Ground-state phase diagram of the Ising model on the ruby lattice

The infinite ruby lattice has sites (−1,−1), (2,−1), (1,1), (3,1), (−1,2), (1,3), repeated with periods (5,0) and (0,5), with metric R² = x² + xy + y². Each site has a spin σ = ±1, and H = Σ J σᵢσⱼ, counting each pair once, with couplings labelled by symmetry class.

class | R² | example | pairs per site
1 | 3 | (2,−1) to (1,1) | 1
2 | 4 | (1,1) to (3,1) | 1
4 | 9 | (−2,1) to (1,1) | 1
5 | 12 | (−1,−1) to (1,1) | 1/2

Bound the ground-state energy per site, E₀, for all real J₁, J₂, J₄ and J₅.

With spatial averages C = ⟨σᵢσⱼ⟩, the energy per site is E = J₁C₁ + J₂C₂ + J₄C₄ + (1/2)J₅C₅. An inequality that holds in every state of a small cluster can be averaged over all the cluster's symmetry images. That makes it a linear constraint on these moments in any configuration, periodic or not. Below, a, b, c, … are the values on a cluster's sites, in order, and brackets give the classes of their pairs.

On the triangle a (−2,1), b (1,1), c (−1,2) [ac, bc in class 1; ab in 4], ⟨(a+b−c)²⟩ = 3 − 4C₁ + 2C₄ ≥ 1, as the sum is odd, so L₁ = 1 − 2C₁ + C₄ ≥ 0.
On the right triangle a (2,−1), b (−2,1), c (1,1) [ac in 1; bc in 4; ab in 5], (a+b−c)² ≥ 1 gives L₂ = 1 − C₁ − C₄ + C₅ ≥ 0.
On (1,−2), (−2,1), (1,1) [all pairs in class 4], (a+b+c)² ≥ 1 gives L₃ = 1 + 3C₄ ≥ 0.
On (1,1), (3,1), (1,3) [all pairs in class 2], (a+b+c)² ≥ 1 gives L₄ = 1 + 3C₂ ≥ 0.
On the sites of L₂, (a−b+c)² ≥ 1 gives L₅ = 1 + C₁ − C₄ − C₅ ≥ 0.
On the sites of L₁, (a+b+c)² ≥ 1 gives L₆ = 1 + 2C₁ + C₄ ≥ 0.
On a (1,−2), b (2,−1), c (−2,1), d (1,1), e (−1,2) [ab, bd, ce, de in 1; ac, ad, be, cd in 4; ae, bc in 5], ⟨(a−b+c+d−e)²⟩ = 5 − 8C₁ + 8C₄ − 4C₅ ≥ 1, so L₇ = 1 − 2C₁ + 2C₄ − C₅ ≥ 0.
On the sites of L₇, ⟨(a+b+c+d+e)²⟩ = 5 + 8C₁ + 8C₄ + 4C₅ ≥ 1, so L₈ = 1 + 2C₁ + 2C₄ + C₅ ≥ 0.

These, with the obvious 1 − C₂ ≥ 0, enclose a polytope with 12 vertices. As E is linear, its least value at a vertex bounds E₀ from below.

vertex | k with Lₖ = 0 | C₁ | C₂ | C₄ | C₅ | E
I | 1, 2, 5, 7 | 1 | 1 | 1 | 1 | (2J₁ + 2J₂ + 2J₄ + J₅)/2
II | 1, 3, 4, 7 | 1/3 | −1/3 | −1/3 | −1/3 | (2J₁ − 2J₂ − 2J₄ − J₅)/6
III | 1, 2, 3, 4, 8 | 1/3 | −1/3 | −1/3 | −1 | (2J₁ − 2J₂ − 2J₄ − 3J₅)/6
IV | 3, 4, 5, 6, 7 | −1/3 | −1/3 | −1/3 | 1 | (3J₅ − 2J₁ − 2J₂ − 2J₄)/6
V | 3, 4, 6, 8 | −1/3 | −1/3 | −1/3 | 1/3 | (J₅ − 2J₁ − 2J₂ − 2J₄)/6
VI | 2, 5, 6, 8 | −1 | 1 | 1 | −1 | (2J₂ + 2J₄ − 2J₁ − J₅)/2
VII | 1, 2, 4, 5, 7 | 1 | −1/3 | 1 | 1 | (6J₁ − 2J₂ + 6J₄ + 3J₅)/6
VIII | 1, 2, 3, 8 | 1/3 | 1 | −1/3 | −1 | (2J₁ + 6J₂ − 2J₄ − 3J₅)/6
IX | 3, 5, 6, 7 | −1/3 | 1 | −1/3 | 1 | (6J₂ + 3J₅ − 2J₁ − 2J₄)/6
X | 2, 4, 5, 6, 8 | −1 | −1/3 | 1 | −1 | (6J₄ − 6J₁ − 2J₂ − 3J₅)/6
XI | 1, 3, 7 | 1/3 | 1 | −1/3 | −1/3 | (2J₁ + 6J₂ − 2J₄ − J₅)/6
XII | 3, 6, 8 | −1/3 | 1 | −1/3 | 1/3 | (6J₂ + J₅ − 2J₁ − 2J₄)/6

Periodic structures realize these:
I: σ = +1 everywhere.
II: σ = −1 only where 2x + y ≡ 2 mod 5 (6-site cell).
III: σ = −1 only where x ≡ 3, 4 mod 5 (6-site cell).
IV: σ = +1 only where x ≡ 2, 3 mod 5 (6-site cell).
V: σ = −1 only at (−1,−1), (1,1), (1,3), with periods (5,0), (0,5) (6-site cell).
VI: σ = −1 only where x ≡ 1, 3 mod 5 (6-site cell).
VII: σ = −1 only where y ≡ 1, 2, 8, 9 mod 10 (12-site cell).
VIII: σ = −1 only where y ≡ 1, 2, 3, 4 mod 10 (12-site cell).
IX: σ = −1 only where y ≡ 0 mod 2 (12-site cell).
X: σ = −1 only where y ≡ 1, 4, 7, 8 mod 10 (12-site cell).
XI: σ = −1 only where x − y ≡ 0, 2, 3, 5, 7, 18 mod 20 (24-site cell).
XII: σ = −1 only where 9x − y ≡ 1, 2, 3, 4, 6, 8, 17, 19 mod 20 (24-site cell).

As all 12 are realized, the bound is always exact. A realized vertex is a ground state wherever no adjacent vertex (in brackets) is lower, for example:
X: J₁ ≥ J₄ (III), 2J₁ + 3J₅ ≥ 4J₄ (IV), J₁ + J₅ ≥ 2J₄ (V), J₂ ≥ 0 (VI), 2J₁ + J₅ ≥ 0 (VII).
XI: J₁ + 2J₄ + J₅ ≥ 0 (I), J₂ ≤ 0 (II), J₅ ≤ 0 (VIII), J₅ ≥ J₁ (IX).
XII: J₂ ≤ 0 (V), 2J₄ ≥ J₁ + J₅ (VI), J₁ ≥ J₅ (VIII), J₅ ≥ 0 (IX).

The last table starts from the box in which each moment has its own range, and admits the Lₖ by cluster size. It counts the region's vertices and those that a structure realizes. The searches whose results were kept took 0.3 s.

inequalities | vertices | realized | relative volume
none | 16 | 2 | 8.68
up to 3 sites | 12 | 8 | 1.29
up to 5 sites | 12 | 12 | 1.00